Extended Bose–Hubbard model on the triangular bilayer at fixed chemical potential: moment bootstrap

Each site of the infinite triangular bilayer (one layer directly above the other) holds any number of bosons, n = b†b. A site has 6 in-plane bonds and 1 interlayer bond.
H = −Σ_in-plane (b_i†b_j + h.c.) − Σ_interlayer (b_i†b_j + h.c.) + ½ Σ_in-plane n_i n_j + ½ Σ_interlayer n_i n_j + 6 Σ n_i(n_i − 1) − 5 Σ n_i.
Bound e, the lowest energy per site over all particle numbers.

Bounds and proved ranges are rounded outwards (lower ends down, upper ends up). Gaps come from the rounded bounds.

For a first lower bound, dropping (b_i − b_j)†(b_i − b_j) ≥ 0 and n_i n_j ≥ 0 from every bond leaves 6n(n − 1) − 12n on each site. For n = 0, 1, 2, … this convex function starts 0, −12, −12, 0, so e ≥ −12.

Trial states give the upper bounds −6.335 from a mean-field product with ⟨n⟩ = 0.99 and |⟨b⟩| = 0.91; −6.387 from a product of clusters of 4 sites.

The bootstrap works with the moments of a large periodic lattice's ground state, which stays a ground state when averaged over the space group, complex conjugation and the global phase. Let 1 be a neighbour of site 0 across an in-plane bond and 2 be a neighbour across an interlayer bond, and average over the choices. Then
e = −5⟨n⟩ + 6⟨b†²b²⟩ − 6⟨b₀†b₁⟩ − ⟨b₀†b₂⟩ + (3/2)⟨n₀n₁⟩ + ¼⟨n₀n₂⟩.
Minimizing this under constraints that the ground state obeys gives a lower bound. For any operators O, the matrix ⟨O†O′⟩ is positive (positivity), and ⟨[H, O]⟩ = 0 (stationarity). As no O can lower the energy, the matrix G(O, O′) = ½⟨O†[H, O′] + O′†[H, O]⟩ is positive too (stability). For example,
G(b, b) = 5⟨n⟩ − 12⟨b†²b²⟩ + 6⟨b₀†b₁⟩ + ⟨b₀†b₂⟩ − 3⟨n₀n₁⟩ − ½⟨n₀n₂⟩
G(b†, b†) = −5 + (45/2)⟨n⟩ + 12⟨b†²b²⟩ − 6⟨b₀†b₁⟩ − ⟨b₀†b₂⟩ + 3⟨n₀n₁⟩ + ½⟨n₀n₂⟩
G(n, n) = 6⟨b₀†b₁⟩ + ⟨b₀†b₂⟩
G(b², b²) = −2⟨b†²b²⟩ − 24⟨b†³b³⟩ + 12⟨b₀†²b₀b₁⟩ + 2⟨b₀†²b₀b₂⟩ − 6⟨b₀†²b₁†b₀²b₁⟩ − ⟨b₀†²b₂†b₀²b₂⟩
G(b†b², b†b²) = −7⟨b†²b²⟩ − 31⟨b†³b³⟩ − 12⟨b†⁴b⁴⟩ + 12⟨b₀†²b₀b₁⟩ + 2⟨b₀†²b₀b₂⟩ − 3⟨b₀†²b₁†b₀²b₁⟩ − ½⟨b₀†²b₂†b₀²b₂⟩ + 6⟨b₀†³b₀²b₁⟩ + ⟨b₀†³b₀²b₂⟩ − 3⟨b₀†³b₁†b₀³b₁⟩ − ½⟨b₀†³b₂†b₀³b₂⟩
G(b†², b†²) = 4 + 166⟨n⟩ + 146⟨b†²b²⟩ + 24⟨b†³b³⟩ − 24⟨b₀†b₁⟩ − 4⟨b₀†b₂⟩ + 24⟨n₀n₁⟩ + 4⟨n₀n₂⟩ − 12⟨b₀†²b₀b₁⟩ − 2⟨b₀†²b₀b₂⟩ + 6⟨b₀†²b₁†b₀²b₁⟩ + ⟨b₀†²b₂†b₀²b₂⟩
G(b, b†b²) = −7⟨b†²b²⟩ − 12⟨b†³b³⟩ + 6⟨b₀†²b₀b₁⟩ + ⟨b₀†²b₀b₂⟩ − 3⟨b₀†²b₁†b₀²b₁⟩ − ½⟨b₀†²b₂†b₀²b₂⟩

The first rung is positivity for the operators 1, b₀², b₀³, and b, b† and n on site 0 and its 7 neighbours. Later rungs add stationarity and stability, which grow with the moments in use, and these groups of operators with their adjoints (not counting any that the first rung has):
hops (14 operators): b_i†b_j, n_j on bonds at site 0
far (36 operators): b within two steps
cubics (72 operators): b_i, n_i b_i, n_i b_j, b_i†b_j² on the hops' bonds
pairs (29 operators): b_i², b_i b_j there
quartics (43 operators): b_i†²b_i², b_i†²b_i b_j, n_i n_j there
integers: ⟨O†(n₀ − m)(n₀ − m − 1)O′⟩ is positive, for m = 0…3 and O of degree 2 or less
Each dual certificate is checked in interval arithmetic. Its residual is controlled by a priori bounds ⟨b†ᵏbᵏ⟩ ≤ 2.0, 2.0, 1.7, 1.8, … for k = 1, 2, …, which follow from G(bᵏ, bᵏ) ≥ 0.

Each row keeps the earlier constraints. Where there was a choice, the first column shows the gap that each candidate would leave, and the best was taken. Gaps to −6.387 are relative to the size of the best trial state's hopping energy, which is 5.81.
gap if added | added | moments | largest matrix | e ≥ | gap | seconds (other candidates excluded)
– | first rung | 13 | 9 | −10.452 | 70% | 0.03
– | stationarity and stability | 40 | 9 | −10.452 | 70% | 0.03
hops 16%, far 70%, cubics 17%, pairs 70%, quartics 67%, integers 66% | hops | 181 | 23 | −7.293 | 16% | 0.1
far 16%, cubics 9.6%, pairs 11%, quartics 8.8%, integers 15% | quartics | 414 | 66 | −6.898 | 8.8% | 0.7
far 8.8%, cubics 7.5%, pairs 8.5%, integers 8.2% | cubics | 1274 | 66 | −6.825 | 7.5% | 7
far 5.9%, pairs 7.5%, integers 7.5% | far | 1896 | 66 | −6.731 | 5.9% | 17
pairs 5.9%, integers 5.8% | integers | 1896 | 66 | −6.725 | 5.8% | 18
– | pairs | 1897 | 66 | −6.721 | 5.7% | 19
The last rung has 82 stationarity equations. Its gap is 11% without stability, 8.5% without hops, 7.9% without cubics, 7.4% without far, 6.7% without quartics, 5.9% without integers, 5.8% without pairs and 5.8% without stationarity.

Some optimal moments of the first and last rungs follow. They are uncertified, and quantities at an optimum use their unrounded values. Extremizing a moment on the last rung, with the energy held below the best trial state's, proves a range for it. A dash marks a first-rung moment that isn't in e, or a range that wasn't calculated.
moment | first rung | last rung | proved range
⟨n⟩ | 1.16 | 1.00 | 0.91 to 1.09
⟨b†²b²⟩ | 0.19 | 0.44 | 0.30 to 0.54
⟨b₀†b₁⟩ | 1.16 | 0.86 | 0.70 to 0.92
⟨b₀†b₂⟩ | 1.161 | 0.855 | –
⟨n₀n₁⟩ | 1.349 | 0.953 | –
⟨b†³b³⟩ | – | 0.086 | –
At the last optimum, G(b, b†b²)² ≤ G(b, b) G(b†b², b†b²) reads 1.33² ≤ 2.42 × 2.00. The bounds leave open whether the density is exactly 1. In all, −6.721 ≤ e ≤ −6.387. Fitted to the last rung's moments, the operator A ≈ b₀ + 0.79n₀b₀ − 0.25 Σ_in-plane b_j + 0.05 Σ_interlayer b_j + 0.025n₀ Σ_in-plane b_j + 0.015n₀ Σ_interlayer b_j − 0.096 Σ_in-plane n_j b_j + 0.26 Σ_interlayer n_j b_j has ⟨A†A⟩ = 0.0011 before rounding, against 1.0 for its first term alone, so its square is a nearly tight constraint.

With stationarity, stability, hops, quartics and cubics added, at other chemical potentials:
coefficient of Σ n | e ≥ | trial state's e | ⟨n⟩
1 | −2.02 | −1.72 | 0.43 to 0.68
−2 | −4.11 | −3.72 | 0.65 to 0.91
−8 | −10.15 | −9.66 | 1.06 to 1.31
−11 | −14.09 | −13.55 | 1.27 to 1.51